An electron in a hexagonal nanocrystal with 13 facets

In nm, the crystal is cut out by z ≥ −7, x − z ≤ 8 and 2x + z ≤ 12, with their images under rotations by 60° about z. Bound the lowest eigenvalue λ of the continuum −∇² with hard walls, and the confinement energy 38.1λ/m meV for an effective mass of m = 0.04 electron masses.

Bounds are rounded outwards (lower ones down, upper ones up). Gaps, percentages and energies in meV come from the printed bounds.

facet | copies | corners | area | distance from (0, 0, −1/2) | copies×area/distance
z = −7 | 1 | (−1, −√3/3, −7), (0, −2√3/3, −7), (1, −√3/3, −7), (1, √3/3, −7), (0, 2√3/3, −7), (−1, √3/3, −7) | 2√3 | 13/2 | 4√3/13
x − z = 8 | 6 | (1, −√3/3, −7), (1, √3/3, −7), (20/3, 20√3/9, −4/3), (20/3, −20√3/9, −4/3) | 391√6/27 | 15√2/4 | 3128√3/135
2x + z = 12 | 6 | (20/3, −20√3/9, −4/3), (20/3, 20√3/9, −4/3), (0, 0, 12) | 400√15/27 | 5√5/2 | 320√3/9

The volume is 13√3/3 + 1955√3/9 + 10000√3/27 = 15982√3/27, and a ball of that volume has a lower level (Faber–Krahn), so λ ≥ 0.2522. A trial state that is constant on scaled copies of the surface gives λ ≤ π²Σ(area/distance)/(3×volume) ≈ π²×102.25/(3×1025.2), at most 0.3282.

The section at height z has the area S = 128√3 + 32√3 z + 2√3 z² for −7 ≤ z ≤ −4/3 and 72√3 − 12√3 z + √3 z²/2 for −4/3 ≤ z ≤ 12. By Faber–Krahn in the plane it costs at least V = (2.4048255…)²π/S, so the lowest level of −f″ + Vf is a lower bound. With each slab's least V, integrate −f″ + Vf = 0.226f downwards from f(12) = 0:

down to z | largest S | V ≥ | −f′/f
11 | 0.8660 | 20.9 | 4.55
10 | 3.464 | 5.24 | 2.26
9 | 7.794 | 2.33 | 1.49
8 | 13.86 | 1.31 | 1.09
7 | 21.65 | 0.839 | 0.838
6 | 31.18 | 0.582 | 0.661
5 | 42.44 | 0.428 | 0.525
4 | 55.43 | 0.327 | 0.413
3 | 70.148 | 0.259 | 0.316
2 | 86.60 | 0.209 | 0.227
1 | 104.8 | 0.173 | 0.141
0 | 124.7 | 0.145 | 0.050
−1 | 146.4 | 0.124 | −0.053
−2 | 153.96 | 0.118 | −0.174
−3 | 124.7 | 0.145 | −0.314
−4 | 86.60 | 0.209 | −0.484
−5 | 55.43 | 0.327 | −0.726
−6 | 31.18 | 0.582 | −1.16
−7 | 13.86 | 1.31 | −2.74

With no node, λ ≥ 0.226. Among states even under x → −x and y → −y, Liu's Crouzeix–Raviart bound (11047 faces) puts the first two levels above 0.254 and 0.457. Given the second, Lehmann–Goerisch turns each Ritz upper bound into a lower one, here with polynomials on 77 tetrahedra:

degree | functions | lower | upper | gap/upper | time
2 | 97 | 0.268 | 0.281 | 4.6% | 20 ms
3 | 332 | 0.27488 | 0.27558 | 0.25% | 50 ms
4 | 794 | 0.27525 | 0.27536 | 0.040% | 0.1 s
6 | 2707 | 0.275312 | 0.275327 | 0.0054% | 0.6 s

With 0.275312 ≤ λ ≤ 0.275327, the energy is 262.234 to 262.249 meV, of which Faber–Krahn proves 92% and the slices 82%. The lowest level that is odd under x → −x lies in [0.56579, 0.56643], by the same method, so it is 276.66 to 277.29 meV higher.